Where are the electrons of Kr²⁹⁺?

Kr²⁹⁺ (nitrogen-like krypton) has 7 electrons and a fixed nucleus, with H = Σᵢ(−½∇ᵢ² − 36/rᵢ) + W (continuum, nonrelativistic, atomic units), where W sums 1/rᵢⱼ over 21 pairs. Let n count the electrons within R of the nucleus. Bound ⟨n⟩ in an exact ground state, of energy E, for R = 0.066, 0.15 and 0.22 bohr.

Bounds are rounded outwards (lower ones down, upper ones up). The gap and percentages come from the printed numbers.

The Hartree–Fock determinant 1s² 2s² 2p³ ⁴S° gives E ≤ −1954.2. So for any number t, a lower bound L on H + tn gives, in the ground state, t⟨n⟩ ≥ L − E ≥ L + 1954.2. Smearing the 7 electrons to Gaussians of width s lowers their repulsion, and their difference from a screening charge (charges q shaped like exp(−r²/a²)) has a positive Coulomb energy. Dropping that square gives Onsager's inequality W ≥ Σᵢu(rᵢ) − D, with u(r) = maxₛ[Σq erf(r/√(a² + s²))/r − 1/(√(2π)s)] and D = ΣΣqq′/√(π(a² + a′²)). That leaves independent electrons, whose lowest levels we add up. At t = 0, (q, a) = (1.45, 0.041), (2.19, 0.098), (3.34, 0.19) gives D ≤ 163.86 (the unrounded sum of self-energies near 20.5, 19.5, 23.4 and cross terms near 33.7, 28.1, 38.6). At a few radii, with one term for each Gaussian and the smeared electron's self-energy last, adding the terms as rounded:

r | best s | u(r) | screened charge 36 − ru
0.02 | 0.031 | 30.3 + 23.7 + 19.5 − 12.9 = 60.6 | 34.8
0.05 | 0.040 | 22.7 + 21.7 + 19.0 − 10.0 = 53.4 | 33.3
0.1 | 0.061 | 13.7 + 17.1 + 17.4 − 6.5 = 41.7 | 31.8
0.2 | 0.11 | 7.1 + 10.3 + 13.4 − 3.6 = 27.2 | 30.6
0.5 | 0.28 | 2.86 + 4.30 + 6.44 − 1.42 = 12.18 | 29.9

Lower bounds on the filled levels of −½∇² − 36/r + u are 1s² −592.61, 2s² −129.67, 2p³ −125.97, so E ≥ −1822.47 − 163.86 ≥ −1986.4. That gap, 32.2 or 1.6% of the upper bound's size, gets divided by t, so t can't be small, while a large t distorts the atom.

The term tn is a barrier of radius R for t > 0, which bounds the count from below, and a well for t < 0, which bounds it from above. The screening is refitted each time. The table has the best t of a round series, and, if that gives information, a smaller and a larger one.

R | t | L | count
0.066 | 100 | −1790.6 | ≥ 1.63
0.066 | 200 | −1607.0 | ≥ 1.73
0.066 | 500 | −1185.9 | ≥ 1.53
0.066 | −70 | −2131.5 | ≤ 2.54
0.066 | −150 | −2314.8 | ≤ 2.41
0.066 | −300 | −2714.7 | ≤ 2.54
0.15 | 30 | −1859.9 | ≥ 3.14
0.15 | 70 | −1712.1 | ≥ 3.45
0.15 | 150 | −1475.0 | ≥ 3.19
0.15 | −30 | −2129.4 | ≤ 5.84
0.15 | −70 | −2347.4 | ≤ 5.62
0.15 | −150 | −2822.1 | ≤ 5.79
0.22 | 20 | −1867.6 | ≥ 4.33
0.22 | 50 | −1703.1 | ≥ 5.02
0.22 | 100 | −1488.7 | ≥ 4.65
0.22 | −70 | −2433.5 | ≤ 6.85
0.22 | −150 | −2972.7 | ≤ 6.79
0.22 | −300 | −4001.7 | ≤ 6.83

For the barrier of height 70 and radius 0.15, (q, a) = (1.6, 0.045), (1.76, 0.12), (3.61, 0.23) gives D ≤ 135.84 and, per electron, the lower bounds 1s² −530.08, 2s² −111.22, 2p³ −97.86, so H + tn ≥ −1576.18 − 135.84 ≥ −1712.1. Hence ⟨n⟩ ≥ (−1712.1 + 1954.2)/70 ≥ 3.45. Keeping the screening of t = 0 would give only 3.42.

For the well of depth 70 and radius 0.15, (q, a) = (1.2, 0.039), (2.8, 0.083), (2.98, 0.15) gives D ≤ 198.34 and, per electron, the lower bounds 1s² −654.40, 2p⁵ −168.05, so H + tn ≥ −2149.05 − 198.34 ≥ −2347.4. Hence ⟨n⟩ ≤ (−2347.4 + 1954.2)/(−70) ≤ 5.62. Keeping the screening of t = 0 would give only 5.66.

Taking the best rows, and that the count lies between 0 and 7:

R | subshells with ⟨r⟩ < R | determinant's count | certified count | enclosed charge 36 − ⟨n⟩
0.066 | 1s | 2.00 | 1.73 to 2.41 | 33.59 to 34.27
0.15 | 1s | 4.37 | 3.45 to 5.62 | 30.38 to 32.55
0.22 | 1s 2s 2p | 6.03 | 5.02 to 6.79 | 29.21 to 30.98

The intervals span 34%, 50% and 29% of the determinant's counts. On average at most 1.98 electrons lie beyond 0.22 bohr, and at least 0.21 do.